The head of the 2 ← 0 band of ²⁷Al¹²⁸Te

For the ²Σ⁺ state of ²⁷Al¹²⁸Te, with electron spin ignored, let ρ = r/(2.395 Å) > 0 be the scaled bond length and z = 1 − 1/ρ. At rotational quantum number J, in cm⁻¹,

H_J = 0.1319(−d²/dρ² + J(J + 1)/ρ²) + V, V = 293200z² − 394000z³ − 693000z⁴ − 1623000z⁵ + 29000000z⁶.

The constant B = 0.1319 belongs to the reduced mass 22.281 u. V was fitted to CCSD(T)/def2-TZVPP energies from 2.17 to 2.74 Å (rms error 3 cm⁻¹ about its unrounded minimum) and made to keep a single well outside that range; the rounded numbers define H_J.

Its eigenvalues are E(v, J), v = 0, 1, …. The R branch has lines R(J) = E(2, J + 1) − E(0, J). Find a J at which they stop rising and turn back, and prove it. All claims are about this model, not about experiment.

Bounds, including derived ones, are rounded outwards (lower ones down, upper ones up). Widths come from the rounded bounds, not all of which are printed.

An uncertified grid solution has rotational constants B₀ = 0.131586 and B₂ = 0.130305. With m = J + 1 the lines are then near 775.72 + 0.261891m − 0.001281m², highest at J ≈ 101.2. The centrifugal term −4Dm³, with D = 0.1319²/293200 = 5.93×10⁻⁸, moves this to 98.47, and the grid's own lines peak at J = 97. A proof needs opposite signs for

R(97) − R(96) = E(2, 98) − E(2, 97) − E(0, 97) + E(0, 96),
R(98) − R(97) = E(2, 99) − E(2, 98) − E(0, 98) + E(0, 97).

Upper bounds alone decide neither. Sharp lower bounds up to v = 2 need a rough one on v = 3. Sturm's theorem gives V ≥ 219900z² on z < 1. This Kratzer potential has the exact levels 219900·(1 − g/n²), with g = 219900/0.1319 = 1667172.10 and n = v + ½ + √(g + (J + ½)²). Hence E(3, 96) ≥ 2398.9 (n = 1298.291238), E(3, 97) ≥ 2424 (n = 1298.366151), E(3, 98) ≥ 2449.3 (n = 1298.441833) and E(3, 99) ≥ 2474.9 (n = 1298.518282).

At J = 98, the 3 functions ρ^(1462.6 + k) exp(−1450ρ), k = 0, 1, 2, have Ritz values θ = 1467.179, 1850.738, 2230.681, rounded up. The residuals (H − θᵢ)φᵢ of the Ritz vectors have the Gram matrix

G ≈ [41.748, −15.957, 0.60278; −15.957, 162.71, −44.922; 0.60278, −44.922, 398.59].

The distances to 2449.3 are d = 982.12, 598.56, 218.62. Lehmann's lower bounds are the eigenvalues of the matrix form of Temple's formula,

θᵢδᵢⱼ − Gᵢⱼ/√(dᵢdⱼ) ≈ [1467.136, 0.021, −0.001; 0.021, 1850.466, 0.124; −0.001, 0.124, 2228.858],

namely E(0, 98) ≥ 1467.136, E(1, 98) ≥ 1850.466 and E(2, 98) ≥ 2228.857.

The table's first two rows take their upper bounds from ρ^1462.6 to ρ^1464.6, times exp(−1450ρ), and each later row adds one power at either end. Widths of enclosures are relative to 2B = 0.2638, the spacing of lines near the band's origin. Bounds that are not printed are kept to 7 decimals. Lehmann's times leave out optimizing the Kratzer potential and the exponents.

lower bounds | width of E(0, 98) | width of E(2, 98) | R(97) − R(96) | R(98) − R(97) | time
Kratzer | 9900% | 44200% | [−143, 143] | [−143, 143] | 300 ms
Lehmann, 3 functions | 16% | 691% | [−1.9, 1.9] | [−1.9, 1.9] | 30 ms
Lehmann, 5 functions | 0.0067% | 669% | [−1.8, 1.8] | [−1.8, 1.8] | 30 ms
Lehmann, 7 functions | 3.8×10⁻⁵% | 0.75% | [−0.0011, 0.0029] | [−0.0040, 0.0001] | 30 ms
Lehmann, 9 functions | 3.8×10⁻⁵% | 0.043% | [0.00079, 0.00102] | [−0.00206, −0.00182] | 40 ms
Lehmann, 11 functions | 3.8×10⁻⁵% | 0.00042% | [0.0009069, 0.0009092] | [−0.0019356, −0.0019332] | 50 ms

Both signs are first decided with 9 functions. The last row gives

J | E(0, J) | E(2, J + 1) | R(J)
96 | [1416.2677924, 1416.2677925] | [2205.0220063, 2205.0220073] | [788.7542138, 788.7542149]
97 | [1441.5772662, 1441.5772663] | [2230.3323881, 2230.3323892] | [788.7551218, 788.7551230]
98 | [1467.1430790, 1467.1430791] | [2255.8962665, 2255.8962676] | [788.7531874, 788.7531886]

So the R branch of ²⁷Al¹²⁸Te turns back at J = 97, about 13.0 cm⁻¹ above the band's origin. The rigid estimate 101.2 is 4 lines too late, and the corrected one, 98.47, is 1 line too late.

Gaps and ratios use the printed bounds unless stated. Intermediate decimals and uncertified values are each rounded from full precision, but the formula for the lines and both estimates of J use the printed constants.